Extended Bose–Hubbard model on the honeycomb bilayer at fixed chemical potential: moment bootstrap

Each site of the infinite honeycomb bilayer (one layer directly above the other) holds any number of bosons, n = b†b. A site has 3 in-plane bonds and 1 interlayer bond.
H = −Σ_in-plane (b_i†b_j + h.c.) − ½ Σ_interlayer (b_i†b_j + h.c.) + 4 Σ_in-plane n_i n_j + 2 Σ_interlayer n_i n_j + 8 Σ n_i(n_i − 1) − 16 Σ n_i.
Bound e, the lowest energy per site over all particle numbers.

Bounds and proved ranges are rounded outwards (lower ends down, upper ends up). Gaps come from the rounded bounds.

For a first lower bound, dropping (b_i − b_j)†(b_i − b_j) ≥ 0 and n_i n_j ≥ 0 from every bond leaves 8n(n − 1) − (39/2)n on each site. For n = 0, 1, 2, … this convex function starts 0, −39/2, −23, −21/2, 18, so e ≥ −23.

Trial states give the upper bounds −9.34 from a mean-field product with ⟨n⟩ = 0.89 and |⟨b⟩| = 0.60; −9.52 from a product of clusters of 4 sites.

The bootstrap works with the moments of a large periodic lattice's ground state, which stays a ground state when averaged over the space group, complex conjugation and the global phase. Let 1 be a neighbour of site 0 across an in-plane bond and 2 be a neighbour across an interlayer bond, and average over the choices. Then
e = −16⟨n⟩ + 8⟨b†²b²⟩ − 3⟨b₀†b₁⟩ − ½⟨b₀†b₂⟩ + 6⟨n₀n₁⟩ + ⟨n₀n₂⟩.
Minimizing this under constraints that the ground state obeys gives a lower bound. For any operators O, the matrix ⟨O†O′⟩ is positive (positivity), and ⟨[H, O]⟩ = 0 (stationarity). As no O can lower the energy, the matrix G(O, O′) = ½⟨O†[H, O′] + O′†[H, O]⟩ is positive too (stability). For example,
G(b, b) = 16⟨n⟩ − 16⟨b†²b²⟩ + 3⟨b₀†b₁⟩ + ½⟨b₀†b₂⟩ − 12⟨n₀n₁⟩ − 2⟨n₀n₂⟩
G(b†, b†) = −16 + 30⟨n⟩ + 16⟨b†²b²⟩ − 3⟨b₀†b₁⟩ − ½⟨b₀†b₂⟩ + 12⟨n₀n₁⟩ + 2⟨n₀n₂⟩
G(n, n) = 3⟨b₀†b₁⟩ + ½⟨b₀†b₂⟩
G(b², b²) = 16⟨b†²b²⟩ − 32⟨b†³b³⟩ + 6⟨b₀†²b₀b₁⟩ + ⟨b₀†²b₀b₂⟩ − 24⟨b₀†²b₁†b₀²b₁⟩ − 4⟨b₀†²b₂†b₀²b₂⟩
G(b†b², b†b²) = −32⟨b†³b³⟩ − 16⟨b†⁴b⁴⟩ + 6⟨b₀†²b₀b₁⟩ + ⟨b₀†²b₀b₂⟩ − 12⟨b₀†²b₁†b₀²b₁⟩ − 2⟨b₀†²b₂†b₀²b₂⟩ + 3⟨b₀†³b₀²b₁⟩ + ½⟨b₀†³b₀²b₂⟩ − 12⟨b₀†³b₁†b₀³b₁⟩ − 2⟨b₀†³b₂†b₀³b₂⟩
G(b†², b†²) = −32 + 184⟨n⟩ + 176⟨b†²b²⟩ + 32⟨b†³b³⟩ − 12⟨b₀†b₁⟩ − 2⟨b₀†b₂⟩ + 96⟨n₀n₁⟩ + 16⟨n₀n₂⟩ − 6⟨b₀†²b₀b₁⟩ − ⟨b₀†²b₀b₂⟩ + 24⟨b₀†²b₁†b₀²b₁⟩ + 4⟨b₀†²b₂†b₀²b₂⟩
G(b, b†b²) = −16⟨b†³b³⟩ + 3⟨b₀†²b₀b₁⟩ + ½⟨b₀†²b₀b₂⟩ − 12⟨b₀†²b₁†b₀²b₁⟩ − 2⟨b₀†²b₂†b₀²b₂⟩

The first rung is positivity for the operators 1, b₀², b₀³, and b, b† and n on site 0 and its 4 neighbours. Later rungs add stationarity and stability, which grow with the moments in use, and these groups of operators with their adjoints (not counting any that the first rung has):
hops (8 operators): b_i†b_j, n_j on bonds at site 0
far (48 operators): b within three steps
two-step (30 operators): b_i†b_k for two-step paths that contain site 0
cubics (42 operators): b_i, n_i b_i, n_i b_j, b_i†b_j² on the hops' bonds
pairs (17 operators): b_i², b_i b_j there
quartics (25 operators): b_i†²b_i², b_i†²b_i b_j, n_i n_j there
integers: ⟨O†(n₀ − m)(n₀ − m − 1)O′⟩ is positive, for m = 0…3 and O of degree 2 or less
Each dual certificate is checked in interval arithmetic. Its residual is controlled by a priori bounds ⟨b†ᵏbᵏ⟩ ≤ 2.3, 2.8, 2.2, 0.89, … for k = 1, 2, …, which follow from G(bᵏ, bᵏ) ≥ 0.

Each row keeps the earlier constraints. Where there was a choice, the first column shows the gap that each candidate would leave, and the best was taken. Gaps to −9.52 are relative to the size of the best trial state's hopping energy, which is 1.46.
gap if added | added | moments | largest matrix | e ≥ | gap | seconds (other candidates excluded)
– | first rung | 11 | 6 | −12.55 | 208% | 0.02
– | stationarity and stability | 27 | 6 | −12.55 | 208% | 0.02
hops 73%, far 208%, two-step 131%, cubics 122%, pairs 208%, quartics 207%, integers 201% | hops | 99 | 14 | −10.59 | 73% | 0.06
far 73%, two-step 65%, cubics 63%, pairs 65%, quartics 65%, integers 73% | cubics | 127 | 26 | −10.44 | 63% | 0.09
far 61%, two-step 59%, pairs 61%, quartics 58%, integers 62% | quartics | 583 | 39 | −10.36 | 58% | 0.8
far 51%, two-step 49%, pairs 57%, integers 54% | two-step | 607 | 69 | −10.24 | 49% | 0.9
far 47%, pairs 49%, integers 47% | far | 1324 | 69 | −10.20 | 47% | 6
pairs 47%, integers 44% | integers | 1335 | 69 | −10.16 | 44% | 6
– | pairs | 1335 | 69 | −10.16 | 44% | 7
The last rung has 98 stationarity equations. Its gap is 60% without stability, 57% without hops, 54% without quartics, 49% without cubics, 48% without two-step, 47% without far, 47% without integers, 45% without stationarity and still 44% without pairs.

Some optimal moments of the first and last rungs follow. They are uncertified, and quantities at an optimum use their unrounded values. Extremizing a moment on the last rung, with the energy held below the best trial state's, proves a range for it. A dash marks a first-rung moment that isn't in e, or a range that wasn't calculated.
moment | first rung | last rung | proved range
⟨n⟩ | 0.95 | 0.87 | 0.67 to 1.03
⟨b†²b²⟩ | 0.00 | 0.16 | 0.02 to 0.60
⟨b₀†b₁⟩ | 0.95 | 0.50 | 0.14 to 0.71
⟨b₀†b₂⟩ | 0.946 | 0.410 | –
⟨n₀n₁⟩ | 0.845 | 0.599 | –
⟨b†³b³⟩ | – | 0.016 | –
At the last optimum, G(b, b†b²)² ≤ G(b, b) G(b†b², b†b²) reads 0.0764² ≤ 4.68 × 0.569. The bounds leave open whether the density is exactly 1. In all, −10.16 ≤ e ≤ −9.52.

With stationarity, stability, hops, cubics and quartics added, at other chemical potentials:
coefficient of Σ n | e ≥ | trial state's e | ⟨n⟩
−8 | −4.51 | −4.07 | 0.43 to 0.76
−12 | −7.14 | −6.31 | 0.49 to 0.93
−20 | −14.07 | −13.47 | 0.81 to 1.17
−24 | −18.29 | −17.48 | 0.91 to 1.32